First hole band in a continuum model of twisted bilayer MoTe₂ at 2.5°, with a 20 meV bias

Take a moiré period of 8.1 nm and a mass of 0.6 mₑ, rounded so that a wave p = (h, j), in reciprocal vectors 60° apart, costs 51|p|² = 51(h² + hj + j²) meV. Summing over g = (1, 0), (−1, 1), (0, −1), and with illustrative couplings, one valley's holes see −42 Σ cos(g·r + 108°) + 10 in layer 1 and −42 Σ cos(g·r − 108°) − 10 in layer 2. Tunnelling out of layer 2 multiplies by −24 Σ exp(iq·r), over q = (−1/3, −1/3), (2/3, −1/3), (−1/3, 2/3). Bloch vector k has p = k + G + K in layer 1 and k + G − K in layer 2, with K = (1/3, 1/3). G is any reciprocal vector. With bands E₁(k) ≤ E₂(k) ≤ …, bound the first one's width W and the gap Δ = min E₂ − max E₁, and test whether the band is topological.

Bounds not marked as approximate are rounded outwards (lower ones down, upper ones up), scaled squared distances up and margins down. Percentages and bounds on W and Δ come from the printed numbers.

The potential is at least −133.3 and the tunnelling at most 72 in norm, so H ≥ 51|p|² − 205.3. Using that on the waves beyond a cutoff, in the Schur complement, gives a lower matrix to set against Ritz's. At Γ and ±K, combine each wave with its turns by 120°, which takes (1, 0) to (−1, 1), and by 240°, weighted by 1, ωᵐ and ω²ᵐ, with ω = exp(2πi/3). H conserves this rotation index m, and the waves with |p|² ≤ 1/3 give these small matrices:

k | m | layer: diagonal entry | size of coupling | lowest level ≤ | with more waves
Γ | 0 | 1: 17 + 10 − 42 cos 108° ≈ 39.98; 2: 17 − 10 − 42 cos 108° ≈ 19.98 | 48 | −19.05 | [−26.18, −26.17]
Γ | 1 | 1: 17 + 10 − 42 cos 228° ≈ 55.103; 2: 17 − 10 − 42 cos 228° ≈ 35.103 | 24 | 19.11 | [−19.80, −19.79]
Γ | 2 | 1: 17 + 10 − 42 cos 348° ≈ −14.08; 2: 17 − 10 − 42 cos 348° ≈ −34.08 | 24 | −50.08 | [−65.02, −65.01]
K | 0 | 1: 17 + 10 − 42 cos 108° ≈ 39.98; 2: −10 | 24√3 | −33.51 | [−65.98, −65.97]
K | 1 | 1: 17 + 10 − 42 cos 348° ≈ −14.08 | – | −14.08 | [−45.60, −45.59]
K | 2 | 1: 17 + 10 − 42 cos 228° ≈ 55.103 | – | 55.11 | [−13.26, −13.25]
−K | 0 | 1: 10; 2: 17 − 10 − 42 cos 108° ≈ 19.98 | 24√3 | −26.87 | [−49.31, −49.30]
−K | 1 | 2: 17 − 10 − 42 cos 348° ≈ −34.08 | – | −34.08 | [−64.30, −64.29]
−K | 2 | 2: 17 − 10 − 42 cos 228° ≈ 35.103 | – | 35.11 | [−14.93, −14.92]

In the whole zone |k| ≤ 1/√3, and one lower matrix serves for all levels below −43 if the omitted waves lie higher:

waves | omitted waves at least | upper − lower for E₁ and E₂ at the corners
24 | 51(√(13/3) − 1/√3)² − 205.3 ≈ −90 | no bound
42 | 51(√(19/3) − 1/√3)² − 205.3 ≈ −14 | up to about 10
72 | 51(√(31/3) − 1/√3)² − 205.3 ≈ 149 | up to about 0.037
108 | 51(√(49/3) − 1/√3)² − 205.3 ≈ 407 | up to about 0.00024

The rotations and a mirror with complex conjugation leave 1/6 of the zone, a triangle with corners Γ = (0, 0), K′ = (2/3, −1/3) and K = (1/3, 1/3) (K′ is equivalent to −K). Cut it into cells, and let μ ≤ E₁ be the lower matrix's least eigenvalue. For any point c, μ − 51|k − c|² is concave in k, so its least value at the corners bounds the whole cell. With rounded entries, four triangles give E₁ ≥ −68.71:

corners | μ there | c | 51 × squared distance to c | least difference
Γ, (1/3, −1/6), (1/6, 1/6) | −65.02, −64.85, −65.40 | (0.16, 0.02) | 1.49, 1.66, 1.15 | −66.55
(1/6, 1/6), (1/3, −1/6), K | −65.40, −64.85, −65.98 | (0.33, 0.11) | 1.06, 3.86, 2.59 | −68.71
(1/3, −1/6), (1/2, 0), K | −64.85, −65.19, −65.98 | (0.33, 0.11) | 3.86, 1.14, 2.59 | −68.71
(1/3, −1/6), K′, (1/2, 0) | −64.85, −64.30, −65.19 | (0.48, −0.13) | 1.44, 1.95, 1.02 | −66.29

From above, freeze each cell's lowest state at its centre. Its energy is convex in k, so the corners prove E₁ ≤ −61.20:

corners | frozen state's energy there
Γ, (1/3, −1/6), (1/6, 1/6) | −63.56, −63.52, −63.85
(1/6, 1/6), (1/3, −1/6), K | −64.99, −61.35, −62.95
(1/3, −1/6), (1/2, 0), K | −61.20, −64.76, −63.09
(1/3, −1/6), K′, (1/2, 0) | −63.34, −62.64, −63.56

E₂ is bounded from below like E₁, after adding to the lower matrix a large multiple of the projector on the centre's lowest state, which has rank one. Conversely, E₁ ≤ −65.9746 at K, E₁ ≥ −64.2933 at K′ and E₂ ≤ −49.3087 at −K, so Δ ≤ 14.9846 and W ≥ 1.6813. The slack is the distance to that, as a share of it. Now bisect the worst cell repeatedly, each half keeping its parent's bound if that is better. Here the corner values and distances aren't rounded.

triangles, at most | min E₁ ≥ | max E₁ ≤ | min E₂ ≥ | W ≤ | slack | time
4 | −68.63 | −61.20 | −49.78 | 7.43 | 342% | 0.3 s
16 | −66.15 | −63.85 | −49.31 | 2.30 | 37% | 1.8 s
64 | −65.9748 | −64.2923 | −49.3093 | 1.6825 | 0.071% | 4.5 s

So 1.6813 ≤ W ≤ 1.6825 and 14.9830 ≤ Δ ≤ 14.9846 meV. The band is isolated, with Δ/W ≥ 8.9, and has m = 2, 0 and 1 at Γ, K and −K. Up to sign, their sum is the Chern number modulo 3, so that is a multiple of 3, perhaps zero.

As the phase varies from its 108°, these are the lowest state's m and the least margin by which it lies below the next:

phase | Γ | K | −K
10° | 0, by 72 | 0, by 74 | 0, by 73
40° | 0, by 59 | 0, by 65 | 0, by 62
70° | 0, by 19 | 0, by 36 | 0, by 23
100° | 2, by 21 | 0, by 20 | 1, by 13
130° | 2, by 21 | 0, by 19 | 1, by 15
160° | 2, by 23 | 0, by 20 | 1, by 11

So bands 1 and 2 touch at Γ and −K between 70 and 100°.